Three Coulomb attractions of strengths 6, 2 and 3 between masses 1, 6 and 12

In the 3D continuum (ħ = 1), three particles with masses 1, 6 and 12 have
H = p₁²/2 + p₂²/12 + p₃²/24 − 6/r₁₂ − 2/r₁₃ − 3/r₂₃.
E is the bottom of the spectrum at zero total momentum.

Final and intermediate bounds are rounded outwards (lower ones down, upper ones up), with their coefficients rounded in the safe direction and the minima after the result to the nearest. Gaps come from the printed bounds.

1. Pairs. If the momentum k is conjugate to a separation r, then ak² − g/r is a hydrogen atom, so at least −g²/(4a). A sum of such terms is at least the sum of their minima. If each particle splits its kinetic energy equally among its pairs, they get a = 7/24, 13/48, 1/16, and E ≥ −(36/(7/24) + 4/(13/48) + 9/(1/16))/4 = −6420/91 ≥ −70.55.

2. Pairs at zero total momentum. Each of these momenta is conjugate to its pair's separation, and is squared using p₁ + p₂ + p₃ = 0:
k₁₂ = 7p₁/8 − p₂/8, k₁₂² = 7p₁²/8 + p₂²/8 − 7p₃²/64
k₁₃ = 5p₁/6 − p₃/6, k₁₃² = 5p₁²/6 − 5p₂²/36 + p₃²/6
k₂₃ = 0.4p₂ − 0.6p₃, k₂₃² = −0.24p₁² + 0.4p₂² + 0.6p₃²
The kinetic energy is at least 0.463k₁₂² + 0.146k₁₃² + 0.113k₂₃², term by term:
p₁²: (7/8)·0.463 + (5/6)·0.146 − 0.24·0.113 ≤ 1/2
p₂²: (1/8)·0.463 − (5/36)·0.146 + 0.4·0.113 ≤ 1/12
p₃²: −(7/64)·0.463 + (1/6)·0.146 + 0.6·0.113 ≤ 1/24
So E ≥ −(36/0.463 + 4/0.146 + 9/0.113)/4 ≥ −46.20.

3. Local energy. The positive ψ = exp(−36r₁₂/7 − 24r₁₃/13 − 12r₂₃) cancels every 1/r, and by Barta's inequality E is at least the least value of
Hψ/ψ = −108/7 − 24/13 − 18 − (864/91)·cos θ₁ − (72/7)·cos θ₂ − (24/13)·cos θ₃,
where θᵢ is the triangle's angle at i. With unit vectors eᵢ along the opposite sides, taken round the triangle, Σ wᵢ cos θᵢ = w₁w₂w₃(Σ 1/wᵢ² − |Σ eᵢ/wᵢ|²)/2. Here that vector's length is at least 13/24 − 7/72 − 91/864 ≥ 0, so the cosine terms are largest on a line with particle 3 in the middle, where they give 72/7 + 864/91 − 24/13 = 1632/91. So E ≥ −53.21.

4. A trial state. Any state's mean energy bounds E from above. Put r₁₂ = x + y, r₁₃ = x + z, r₂₃ = y + z, with volume r₁₂r₁₃r₂₃ dx dy dz. For the weight exp(−αx − βy − γz), let Π = αβγ. In units of 1/Π³, the overlap (the integral of 1) is 2(α + β + γ)(αβ + αγ + βγ) − 4Π, and the integral of 1/r₁₂ is 2α²β² + (α + β + γ)Π. By parts, ψ = e^(−F) has ⟨p²⟩ = ⟨∇²F⟩/2. Take ψ = exp(−3r₁₂/2 − r₁₃ − 9r₂₃/2).
ψ² has (α, β, γ) = (5, 12, 11), Π = 660 and overlap 2·28·247 − 4·660 = 11192. 1/r₁₂ gives 2·60² + 18480 = 25680, 1/r₁₃ gives 2·55² + 18480 = 24530 and 1/r₂₃ gives 2·132² + 18480 = 53328.
Then p₁² gives (3/2)·25680 + 24530 = 63050, p₂² gives (3/2)·25680 + (9/2)·53328 = 278496 and p₃² gives 24530 + (9/2)·53328 = 264506. The kinetic energy is (1/2)·63050 + (1/12)·278496 + (1/24)·264506 = 789049/12 and the net attraction is 6·25680 + 2·24530 + 3·53328 = 363124.
Multiplying the exponents by λ gives ⟨H⟩ ≤ 5.8751λ² − 32.444λ. At λ ≈ 2.761, E ≤ −32.444²/(4·5.8751) ≤ −44.79.

Result: −46.20 ≤ E ≤ −44.79. Relative to the trial state's total binding, 44.79, the gaps are 57.5% (equal shares), 3.1% (tuned shares) and 18.8% (local energy). A large basis gives −44.90 (uncertified), 1.3 above the lower bound and 0.11 below the upper.

In the trial state at λ = 2.761, ⟨p₁²⟩ ≈ 42.945, ⟨p₂²⟩ ≈ 189.69 and ⟨p₃²⟩ ≈ 180.16. The pair terms of step 2 then average:
12: 0.463·41.583 − 6·6.3351 ≈ −18.76, against the minimum −19.44
13: 0.146·39.468 − 2·6.0514 ≈ −6.34, against the minimum −6.85
23: 0.113·173.67 − 3·13.156 ≈ −19.84, against the minimum −19.91

Second case. Three particles with masses 1, 6 and 12 have
H = p₁²/2 + p₂²/12 + p₃²/24 − 6/r₁₂ − 3/r₁₃ − 2/r₂₃.

1. Pairs. If each particle splits its kinetic energy equally among its pairs, they get a = 7/24, 13/48, 1/16, and E ≥ −(36/(7/24) + 9/(13/48) + 4/(1/16))/4 = −5020/91 ≥ −55.17.

2. Pairs at zero total momentum.
k₁₂ = 0.8p₁ − p₂/5, k₁₂² = 0.8p₁² + p₂²/5 − 0.16p₃²
k₁₃ = 3p₁/4 − p₃/4, k₁₃² = 3p₁²/4 − 3p₂²/16 + p₃²/4
k₂₃ = 0.4p₂ − 0.6p₃, k₂₃² = −0.24p₁² + 0.4p₂² + 0.6p₃²
The kinetic energy is at least 0.441k₁₂² + 0.225k₁₃² + 0.0932k₂₃², term by term:
p₁²: 0.8·0.441 + (3/4)·0.225 − 0.24·0.0932 ≤ 1/2
p₂²: 0.2·0.441 − (3/16)·0.225 + 0.4·0.0932 ≤ 1/12
p₃²: −0.16·0.441 + (1/4)·0.225 + 0.6·0.0932 ≤ 1/24
So E ≥ −(36/0.441 + 9/0.225 + 4/0.0932)/4 ≥ −41.14.

3. Local energy. The positive ψ = exp(−36r₁₂/7 − 36r₁₃/13 − 8r₂₃) cancels every 1/r, and by Barta's inequality E is at least the least value of
Hψ/ψ = −108/7 − 54/13 − 8 − (1296/91)·cos θ₁ − (48/7)·cos θ₂ − (24/13)·cos θ₃,
where θᵢ is the triangle's angle at i. With unit vectors eᵢ along the opposite sides, taken round the triangle, Σ wᵢ cos θᵢ = w₁w₂w₃(Σ 1/wᵢ² − |Σ eᵢ/wᵢ|²)/2. Here that vector's length is at least 13/24 − 91/1296 − 7/48 ≥ 0, so the cosine terms are largest on a line with particle 3 in the middle, where they give 1296/91 + 48/7 − 24/13 = 1752/91. So E ≥ −46.84.

4. A trial state. Take ψ = exp(−3r₁₂/2 − r₁₃ − 3r₂₃).
ψ² has (α, β, γ) = (5, 9, 8), Π = 360 and overlap 2·22·157 − 4·360 = 5468. 1/r₁₂ gives 2·45² + 7920 = 11970, 1/r₁₃ gives 2·40² + 7920 = 11120 and 1/r₂₃ gives 2·72² + 7920 = 18288.
Then p₁² gives (3/2)·11970 + 11120 = 29075, p₂² gives (3/2)·11970 + 3·18288 = 72819 and p₃² gives 11120 + 3·18288 = 65984. The kinetic energy is (1/2)·29075 + (1/12)·72819 + (1/24)·65984 = 280261/12 and the net attraction is 6·11970 + 3·11120 + 2·18288 = 141756.
Multiplying the exponents by λ gives ⟨H⟩ ≤ 4.2713λ² − 25.924λ. At λ ≈ 3.035, E ≤ −25.924²/(4·4.2713) ≤ −39.33.

Result: −41.14 ≤ E ≤ −39.33. Relative to the trial state's total binding, 39.33, the gaps are 40.3% (equal shares), 4.6% (tuned shares) and 19.1% (local energy). A large basis gives −39.47 (uncertified).

Since ⟨k²⟩ ≥ ⟨1/r⟩², step 2 also shows that the true ground state has Σ a(⟨1/r⟩ − g/(2a))² ≤ 41.14 − 39.33 = 1.81. Hence
⟨1/r₁₂⟩ lies within √(1.81/0.441) of 6/(2·0.441), so between 4.77 and 8.83; the trial state has 6.64.
⟨1/r₁₃⟩ lies within √(1.81/0.225) of 3/(2·0.225), so between 3.83 and 9.51; the trial state has 6.17.
⟨1/r₂₃⟩ lies within √(1.81/0.0932) of 2/(2·0.0932), so between 6.3 and 15.2; the trial state has 10.2.

Third case. Three particles with masses 1, 6 and 12 have
H = p₁²/2 + p₂²/12 + p₃²/24 − 6/r₁₂ − 6/r₁₃ − 1/r₂₃.

1. Pairs. If each particle splits its kinetic energy equally among its pairs, they get a = 7/24, 13/48, 1/16, and E ≥ −(36/(7/24) + 36/(13/48) + 1/(1/16))/4 = −6196/91 ≥ −68.09.

2. Pairs at zero total momentum.
k₁₂ = 2p₁/3 − p₂/3, k₁₂² = 2p₁²/3 + p₂²/3 − 2p₃²/9
k₁₃ = 0.7p₁ − 0.3p₃, k₁₃² = 0.7p₁² − 0.21p₂² + 0.3p₃²
k₂₃ = 2p₂/3 − p₃/3, k₂₃² = −2p₁²/9 + 2p₂²/3 + p₃²/3
The kinetic energy is at least 0.382k₁₂² + 0.366k₁₃² + 0.0492k₂₃², term by term:
p₁²: (2/3)·0.382 + 0.7·0.366 − (2/9)·0.0492 ≤ 1/2
p₂²: (1/3)·0.382 − 0.21·0.366 + (2/3)·0.0492 ≤ 1/12
p₃²: −(2/9)·0.382 + 0.3·0.366 + (1/3)·0.0492 ≤ 1/24
So E ≥ −(36/0.382 + 36/0.366 + 1/0.0492)/4 ≥ −53.24.

3. Local energy. The positive ψ = exp(−36r₁₂/7 − 72r₁₃/13 − 4r₂₃) cancels every 1/r, and by Barta's inequality E is at least the least value of
Hψ/ψ = −108/7 − 216/13 − 2 − (2592/91)·cos θ₁ − (24/7)·cos θ₂ − (24/13)·cos θ₃,
where θᵢ is the triangle's angle at i. With unit vectors eᵢ along the opposite sides, taken round the triangle, Σ wᵢ cos θᵢ = w₁w₂w₃(Σ 1/wᵢ² − |Σ eᵢ/wᵢ|²)/2. Here that vector's length is at least 13/24 − 91/2592 − 7/24 ≥ 0, so the cosine terms are largest on a line with particle 3 in the middle, where they give 2592/91 + 24/7 − 24/13 = 2736/91. So E ≥ −64.11.

4. A trial state. Take ψ = exp(−3r₁₂/2 − 2r₁₃ − 3r₂₃).
ψ² has (α, β, γ) = (7, 9, 10), Π = 630 and overlap 2·26·223 − 4·630 = 9076. 1/r₁₂ gives 2·63² + 16380 = 24318, 1/r₁₃ gives 2·70² + 16380 = 26180 and 1/r₂₃ gives 2·90² + 16380 = 32580.
Then p₁² gives (3/2)·24318 + 2·26180 = 88837, p₂² gives (3/2)·24318 + 3·32580 = 134217 and p₃² gives 2·26180 + 3·32580 = 150100. The kinetic energy is (1/2)·88837 + (1/12)·134217 + (1/24)·150100 = 742289/12 and the net attraction is 6·24318 + 6·26180 + 32580 = 335568.
Multiplying the exponents by λ gives ⟨H⟩ ≤ 6.8155λ² − 36.973λ. At λ ≈ 2.712, E ≤ −36.973²/(4·6.8155) ≤ −50.14.

Result: −53.24 ≤ E ≤ −50.14. Relative to the trial state's total binding, 50.14, the gaps are 35.8% (equal shares), 6.2% (tuned shares) and 27.9% (local energy). A large basis gives −50.64 (uncertified).

In the trial state at λ = 2.712, ⟨p₁²⟩ ≈ 71.991, ⟨p₂²⟩ ≈ 108.77 and ⟨p₃²⟩ ≈ 121.64. The pair terms of step 2 then average:
12: 0.382·57.220 − 6·7.2665 ≈ −21.74, against the minimum −23.56
13: 0.366·64.044 − 6·7.8228 ≈ −23.50, against the minimum −24.59
23: 0.0492·97.062 − 9.7352 ≈ −4.96, against the minimum −5.08